The anatomy of a DQG certificate for acetyl fluoride (C₂H₃FO), (8e, 8o)

The model geometry is Cs, with these bond lengths in Å: C1–C2 1.48; C2–F 1.37; C2–O 1.18; C1–H1, C1–H2 1.09; C1–H3 1.09. Angles: F–C2–C1 110°, O–C2–C1 131°, H3–C1–C2 110°, H1–C1–C2 109°. Dihedrals: H1–C1–C2–F 59°, H3–C1–C2–F 180°, O–C2–C1–H3 0°. H is the Coulomb Hamiltonian of 8 electrons in the 8 natural orbitals of a ¹A′ CASSCF/cc-pVDZ solution, with 12 inner orbitals (11 a′, 1 a″) kept full. This finite model is defined by its integrals in double precision, and its lower bounds say nothing about the continuum.

Orbitals (Cs labels; main atomic weights):
1 (a′): σ(C–C, C–H); C1 2s 30%, H1/H2 1s 22%, C1 2p 20%
2 (a′): σ(C1–C2); C1 2p 51%, H1/H2 1s 23%
3 (a″): σ(C1–H1, C1–H2); C1 2p 56%, H1/H2 1s 40%
4 (a″): π(C2–O); O 2p 66%, C2 2p 31%
5 (a″): π*(C2–O); C2 2p 59%, O 2p 33%
6 (a′): σ*(C1–H1, C1–H2); H1/H2 1s 50%, C1 2s 28%
7 (a″): σ*(C1–H1, C1–H2); H1/H2 1s 53%, C1 2p 39%
8 (a′): σ*(C1–C2); C1 2p 39%, C2 2s 26%, C2 2p 17%

The determinant Φ with occupations |22220000⟩ lies at −251.8124 hartree. E is H's lowest singlet eigenvalue, in millihartree (mEh) from there, and −E will be called the correlation energy. Which spin and symmetry blocks of the D, Q and G conditions carry the lower bound, and which squares hold its slack?

Energy bounds are rounded outwards (lower ones down, upper ones up). The gaps and percentages that follow come from the printed numbers, except the channels' shares in Φ and Ψ, which are rounded to add up to 100%.

⟨H⟩ is linear in the one- and two-electron density matrices (the moments), so its minimum under conditions that every state obeys is a lower bound, here certified in interval arithmetic. The minimizing moments are called the optimum. With annihilators a, occupations n = a†a and their total N, ⟨B†B⟩ ≥ 0 for any linear combination B of monomials aa (D), a†a† (Q) or a†a (G). For aaa (T1) or a†aa (T2), the three-electron terms cancel in ⟨B†B + BB†⟩ ≥ 0. T2′ is ⟨B†B + CC†⟩ ≥ 0, where C is of type a†aa and B adds single annihilators to it. The moments are spin-invariant, and obey the sum rules ⟨X(N − 8)⟩ = ⟨XS_z⟩ = 0 for X = 1 or a†a. So the 8 electrons form 10 singlet and 18 triplet pairs, as do the 8 holes. The singlet operators are P(p,q) = (a_p↑a_q↓ + a_q↑a_p↓)/√2, P(p,p) = a_p↑a_p↓ and C(p,q) = (a†_p↑a_q↑ + a†_p↓a_q↓)/√2, and the triplets are represented by R(p,q) = a_p↑a_q↑ and M(p,q) = a†_p↑a_q↓. Each condition thus splits into a singlet and a triplet channel, which are matrices with a row for each operator.

Full CI (900 ¹A′ functions) gives a state Ψ with the leading weights |22220000⟩ 0.942, |22202000⟩ 0.030, |22020020⟩ 0.0038, |21120110⟩ 0.0033, |12120110⟩ 0.0033, |20220002⟩ 0.0025 and occupations 1.984, 1.980, 1.979, 1.937, 0.064, 0.019, 0.019, 0.017. Ψ proves E ≤ −88.7930 and is numerically exact, so a lower bound's gap to that is its own slack. DQG gives E ≥ −97.65 in 0.4 s, a gap of 8.857 mEh, or 10% of the correlation energy.

The multipliers found write H − L = Σ w B†B, with L the bound and w ≥ 0 in mEh, up to the sum rules and the spin average. So in Φ the squares add up to −L = 97.65 mEh. These are the largest, with the leading terms of each normalized B (all such details are uncertified).
block | terms of B that annihilate Φ | its other terms | w | ⟨B†B⟩ in Φ | product
G singlet A′ | 0.50 C(2,8) + 0.39 C(1,8) + 0.33 C(1,6) + … | −0.30 C(4,4) + 0.15 C(3,3) + 0.09 C(1,1) + 0.07 C(7,3) + 0.07 C(8,2) + … | 1441 | 0.016 | 23.1
G singlet A′ | 0.54 C(3,7) − 0.40 C(2,6) + 0.34 C(1,2) + … | −0.17 C(3,3) + 0.10 C(4,4) + 0.06 C(7,3) + 0.05 C(1,1) − 0.05 C(6,2) + … | 1059 | 0.0095 | 10.1
G triplet A′ | 0.53 M(3,7) + 0.48 M(1,6) + 0.44 M(2,8) + … | −0.07 M(7,3) − 0.06 M(8,2) − 0.06 M(6,1) − 0.04 M(8,1) + 0.04 M(6,2) + … | 643 | 0.015 | 9.65
D singlet A′ | 0.89 P(5,5) + 0.35 P(8,8) + 0.17 P(7,7) + … | 0.16 P(4,4) + 0.04 P(2,2) + 0.03 P(3,3) + 0.03 P(1,1) + 0.02 P(1,2) | 307 | 0.030 | 9.21
That is 53% of the sum.

In Ψ they add up to the gap, and the bound would be exact if every B annihilated Ψ. These are the largest there.
block | terms of B that annihilate Φ | its other terms | w | ⟨B†B⟩ in Ψ | product
G singlet A″ | 0.52 C(5,8) + 0.40 C(3,8) − 0.27 C(3,2) + … | −0.01 C(5,1) + … | 191 | 0.0034 | 0.649
G singlet A′ | 0.50 C(2,8) + 0.39 C(1,8) + 0.33 C(1,6) + … | −0.30 C(4,4) + 0.15 C(3,3) + 0.09 C(1,1) + 0.07 C(7,3) + 0.07 C(8,2) + … | 1441 | 0.00045 | 0.648
G singlet A″ | 0.60 C(3,8) + 0.37 C(2,7) + 0.37 C(1,7) + … | 0.03 C(5,2) + 0.02 C(7,1) − 0.02 C(6,3) + … | 221 | 0.0027 | 0.597
G singlet A″ | 0.50 C(2,3) + 0.46 C(8,7) − 0.42 C(3,2) + … | −0.01 C(5,2) | 181 | 0.0026 | 0.471
That is 27% of the sum.

Each channel's share of those two sums, over all its squares before rounding, and the bound without it:
channel | rows | in Φ | in Ψ | E ≥ without it | factor on the gap
D singlet | 36 | 13% | 5% | −100.45 | ×1.32
D triplet | 28 | < 1% | 7% | −97.87 | ×1.02
Q singlet | 36 | 10% | 7% | −100.52 | ×1.32
Q triplet | 28 | < 1% | 1% | −97.68 | ×1.00
G singlet | 64 | 49% | 60% | −330 | ×27.2
G triplet | 64 | 28% | 20% | −107.98 | ×2.17

Without the G singlet, the optimum violates G, for example on orbitals 3 [σ(C1–H1, C1–H2)], 4 [π(C2–O)], 5 [π*(C2–O)] and 7 [σ*(C1–H1, C1–H2)]. Take B₁ = a†₅↑a₃↑, B₂ = a†₅↓a₃↓ and B₃ = a†₄↑a₇↑.
rounded mean of | Ψ | optimum
B₁†B₁ = n₃↑(1−n₅↑) = n₃↑ − n₃↑n₅↑ | 0.958 | 0.749
B₂†B₂ = n₃↓(1−n₅↓) = n₃↓ − n₃↓n₅↓ | 0.958 | 0.749
B₃†B₃ = (1−n₄↑)n₇↑ = n₇↑ − n₄↑n₇↑ | 0.000 | 0.082
B₁†B₂ = a†₃↑a₅↑a†₅↓a₃↓ = −a†₃↑a†₅↓a₅↑a₃↓ | 0.000 | 0.076
B₁†B₃ = a†₃↑a₅↑a†₄↑a₇↑ = a†₃↑a†₄↑a₇↑a₅↑ | −0.006 | −0.241
B₂†B₃ = a†₃↓a₅↓a†₄↑a₇↑ = a†₃↓a†₄↑a₇↑a₅↓ | −0.005 | −0.170
For B = B₁ + B₂ + 4B₃, the last column gives ⟨B†B⟩ = 0.749 + 0.749 + 16×0.082 + 2×0.076 − 8×0.241 − 8×0.170 = −0.326, against 1.828 in Ψ.

Without the G triplet, the optimum violates G, for example on orbitals 2 [σ(C1–C2)], 4 [π(C2–O)], 5 [π*(C2–O)] and 8 [σ*(C1–C2)]. Take B₁ = a†₅↑a₄↓, B₂ = a†₄↑a₅↓ and B₃ = a†₂↑a₈↓.
rounded mean of | Ψ | optimum
B₁†B₁ = n₄↓(1−n₅↑) = n₄↓ − n₄↓n₅↑ | 0.9674 | 0.9678
B₂†B₂ = (1−n₄↑)n₅↓ = n₅↓ − n₄↑n₅↓ | 0.0309 | 0.0303
B₃†B₃ = (1−n₂↑)n₈↓ = n₈↓ − n₂↑n₈↓ | 0.0043 | 0.0085
B₁†B₂ = a†₄↓a₅↑a†₄↑a₅↓ = −a†₄↑a†₄↓a₅↓a₅↑ | 0.1716 | 0.1734
B₁†B₃ = a†₄↓a₅↑a†₂↑a₈↓ = −a†₂↑a†₄↓a₈↓a₅↑ | 0.0131 | 0.0448
B₂†B₃ = a†₅↓a₄↑a†₂↑a₈↓ = −a†₂↑a†₅↓a₈↓a₄↑ | 0.0033 | 0.0015
For B = B₁ − 5B₂ − 3B₃, the last column gives ⟨B†B⟩ = 0.9678 + 25×0.0303 + 9×0.0085 − 10×0.1734 − 6×0.0448 + 30×0.0015 = −0.1560, against 0.0830 in Ψ.

Without the Q singlet, the optimum violates Q, for example on orbitals 1 [σ(C–C, C–H)], 4 [π(C2–O)] and 5 [π*(C2–O)]. Take B₁ = a†₁↑a†₁↓ and B₂ = a†₄↑a†₅↓.
rounded mean of | Ψ | optimum
B₁†B₁ = (1−n₁↑)(1−n₁↓) = 1 − n₁↑ − n₁↓ + n₁↑n₁↓ | 0.0030 | 0.0023
B₂†B₂ = (1−n₄↑)(1−n₅↓) = 1 − n₄↑ − n₅↓ + n₄↑n₅↓ | 0.0005 | 0.0001
B₁†B₂ = a₁↓a₁↑a†₄↑a†₅↓ = a†₄↑a†₅↓a₁↓a₁↑ | 0.0000 | 0.0048
In the last column the cross term's size exceeds the Cauchy–Schwarz limit √(0.0023×0.0001) = 0.0005. For B = B₁ − B₂, ⟨B†B⟩ = 0.0023 + 0.0001 − 2×0.0048 = −0.0072, against 0.0035 in Ψ.

Without the D singlet, the optimum violates D, for example on orbitals 4 [π(C2–O)], 5 [π*(C2–O)] and 8 [σ*(C1–C2)]. Take B₁ = a₄↓a₄↑, B₂ = a₅↓a₅↑ and B₃ = a₈↓a₈↑.
rounded mean of | Ψ | optimum
B₁†B₁ = n₄↑n₄↓ | 0.968 | 0.967
B₂†B₂ = n₅↑n₅↓ | 0.031 | 0.033
B₃†B₃ = n₈↑n₈↓ | 0.006 | 0.007
B₁†B₂ = a†₄↑a†₄↓a₅↓a₅↑ | −0.172 | −0.176
B₁†B₃ = a†₄↑a†₄↓a₈↓a₈↑ | −0.002 | −0.017
B₂†B₃ = a†₅↑a†₅↓a₈↓a₈↑ | 0.002 | −0.009
For B = B₁ + 4B₂ + 3B₃, the last column gives ⟨B†B⟩ = 0.967 + 16×0.033 + 9×0.007 − 8×0.176 − 6×0.017 − 24×0.009 = −0.168, against 0.178 in Ψ.

Dropping a single symmetry block of G gives these lower bounds, and factors on the gap.
symmetry | rows | singlet | triplet
A′ | 32 | −323 (×26.4) | −107.79 (×2.14)
A″ | 32 | −107.86 (×2.15) | −98.32 (×1.08)

Adding three-index channels to DQG, one at a time:
added | rows | E ≥ | gap closed | seconds
T1 doublet | 168 | −90.92 | 76% | 0.9
T1 quartet | 56 | −96.40 | 14% | 0.5
T2′ doublet | 520 | −88.9427 | 98% | 5.3
T2′ quartet | 224 | −91.32 | 71% | 1.2
all four | 968 | −88.9347 | 98% | 6.9